Which solvable potential comes closest to a rounded cone?

In the continuum in three dimensions, H = −∇² + V(r) (ħ = 1, mass ½), with V(r) = √(1 + r²). With n radial nodes, bound the levels (n = 0, ℓ = 0), (n = 0, ℓ = 1), (n = 1, ℓ = 1) and (n = 2, ℓ = 0) by pointwise comparison with solvable potentials. Errors, in brackets, are relative to the kinetic energy.

Bounds are rounded outwards (lower ones down, upper ones up); bounds on U − W may have an extra margin. Errors and the gap come from the printed numbers.

Let U be V plus the centrifugal term. If U − W ≥ c everywhere, min–max puts each level above c plus W's level, and U − W ≤ c puts it below. Each c is proved in interval arithmetic, for rounded parameters. Only some of the forms tried are listed. On each side the last is the best, leaving aside any that barely improves on a simpler one. Errors are measured from the middle of the node count's interval.

For n = 0, ℓ = 0, U = √(1 + r²), and a validated node count gives 2.6640 < E < 2.6641, with a kinetic energy near 0.702.
- The Coulomb form, W = s(s − 1)/r² − b/r, has the level −b²/(2n + 2s)². With s = 1 and b = 1.46: W = −1.46/r and U − W ≥ 2.7615, tightest at r ≈ 1.4. Adding −(1.46/2)² ≈ −0.5329 gives E ≥ 2.228 (62%).
- The Pöschl–Teller form, W = α²s(s − 1)/sinh²(αr) − α²b(b + 1) sech²(αr), has the level −α²(b − s − 2n)² if b > s + 2n. With α = 0.3, s = 0.98 and b = 6.17: W = −0.001764/sinh²(0.3r) − 3.981501 sech²(0.3r) and U − W ≥ 5.0688, tightest at r ≈ 0.74 and 2.3. Adding −(0.3·5.19)² ≈ −2.4242 gives E ≥ 2.644 (2.9%).
- From below, the search found no gain from moving s away from 1 in the Coulomb form.
- The oscillator form, W = s(s − 1)/r² + b²r², has the level b(4n + 2s + 1). With s = 1 and b = 0.5: W = 0.25r² and U − W ≤ 1.2501, tightest at r ≈ 1.7. Adding 0.5·3 ≈ 1.5000 gives E ≤ 2.751 (12%).
- From above, the search found no gain from moving s away from 1 in the oscillator form.
The gap is 15%. This is how far the two best curves lie from U:
r | 0.43 | 0.9 | 1.6 | 2.4 | 3.3
probability inside r | 2% | 15% | 52% | 85% | 98%
Pöschl–Teller, below | 0.041 | 0.005 | 0.014 | 0.0003 | 0.078
oscillator, above | 0.208 | 0.107 | 0.003 | 0.090 | 0.524

For n = 0, ℓ = 1, U = √(1 + r²) + 2/r², and a validated node count gives 3.5928 < E < 3.5929, with a kinetic energy near 1.06.
- Coulomb, with s = 2 and b = 3.84: W = 2/r² − 3.84/r and U − W ≥ 4.153, tightest at r ≈ 2.1. Adding −(3.84/4)² ≈ −0.922 gives E ≥ 3.23 (34%).
- Pöschl–Teller, with α = 0.23, s = 1.94 and b = 9.48: W = 0.09646844/sinh²(0.23r) − 5.25563616 sech²(0.23r) and U − W ≥ 6.5873, tightest at r ≈ 1.4 and 2.9. Adding −(0.23·7.54)² ≈ −3.0074 gives E ≥ 3.579 (1.3%).
- Oscillator, with s = 2 and b = 0.441: W = 2/r² + 0.194481r² and U − W ≤ 1.48, tightest at r ≈ 2.4. Adding 0.441·5 ≈ 2.2050 gives E ≤ 3.685 (8.7%).
- The trigonometric Rosen–Morse form, W = s(s − 1)α²/sin²(αr) − bα cot(αr), has the level −b²/(2n + 2s)² + α²(n + s)² inside a wall at π/α. With α = 0.46, s = 2.67 and b = 4.36: W = 0.94350324/sin²(0.46r) − 2.0056 cot(0.46r) and U − W ≤ 2.7949, tightest at r ≈ 1.4 and 3.1. Adding 1.2282² − (4.36/5.34)² ≈ 0.8418 gives E ≤ 3.637 (4.2%).

For n = 1, ℓ = 1, U = √(1 + r²) + 2/r², and a validated node count gives 5.0701 < E < 5.0702, with a kinetic energy near 1.58.
- Coulomb, with s = 2 and b = 6.73: W = 2/r² − 6.73/r and U − W ≥ 5.371, tightest at r ≈ 2.7. Adding −(6.73/6)² ≈ −1.258 gives E ≥ 4.11 (61%).
- Pöschl–Teller, with α = 0.18, s = 1.92 and b = 14.4: W = 0.05723136/sinh²(0.18r) − 7.185024 sech²(0.18r) and U − W ≥ 8.6006, tightest at r ≈ 1.3 and 4.4. Adding −(0.18·10.48)² ≈ −3.5585 gives E ≥ 5.042 (1.8%).
- Oscillator, with s = 2 and b = 0.371: W = 2/r² + 0.137641r² and U − W ≤ 1.954, tightest at r ≈ 3.5. Adding 0.371·9 ≈ 3.339 gives E ≤ 5.30 (15%).
- Trigonometric Rosen–Morse, with α = 0.38, s = 2.88 and b = 6.02: W = 0.78183936/sin²(0.38r) − 2.2876 cot(0.38r) and U − W ≤ 3.5938, tightest at r ≈ 1.3 and 4.4. Adding 1.4744² − (6.02/7.76)² ≈ 1.5720 gives E ≤ 5.166 (6.1%).

For n = 2, ℓ = 0, U = √(1 + r²), and a validated node count gives 5.7074 < E < 5.7075, with a kinetic energy near 1.79.
- Pöschl–Teller, with α = 0.18, s = 0.97 and b = 14.9: W = −0.00094284/sinh²(0.18r) − 7.675884 sech²(0.18r) and U − W ≥ 8.8329, tightest at r ≈ 0.64 and 4.9. Adding −(0.18·9.93)² ≈ −3.1948 gives E ≥ 5.638 (3.9%).
- Trigonometric Rosen–Morse, with α = 0.4, s = 1.93 and b = 4.58: W = 0.287184/sin²(0.4r) − 1.832 cot(0.4r) and U − W ≤ 3.915, tightest at r ≈ 0.83 and 4.9. Adding 1.572² − (4.58/7.86)² ≈ 2.132 gives E ≤ 6.05 (19%).
- Oscillator, with s = 1 and b = 0.35: W = 0.1225r² and U − W ≤ 2.164, tightest at r ≈ 4.0. Adding 0.35·11 ≈ 3.850 gives E ≤ 6.02 (17%).

By these comparisons, the step from (n = 1, ℓ = 1) up to (n = 2, ℓ = 0) is between 0.47 and 0.98, which proves their order.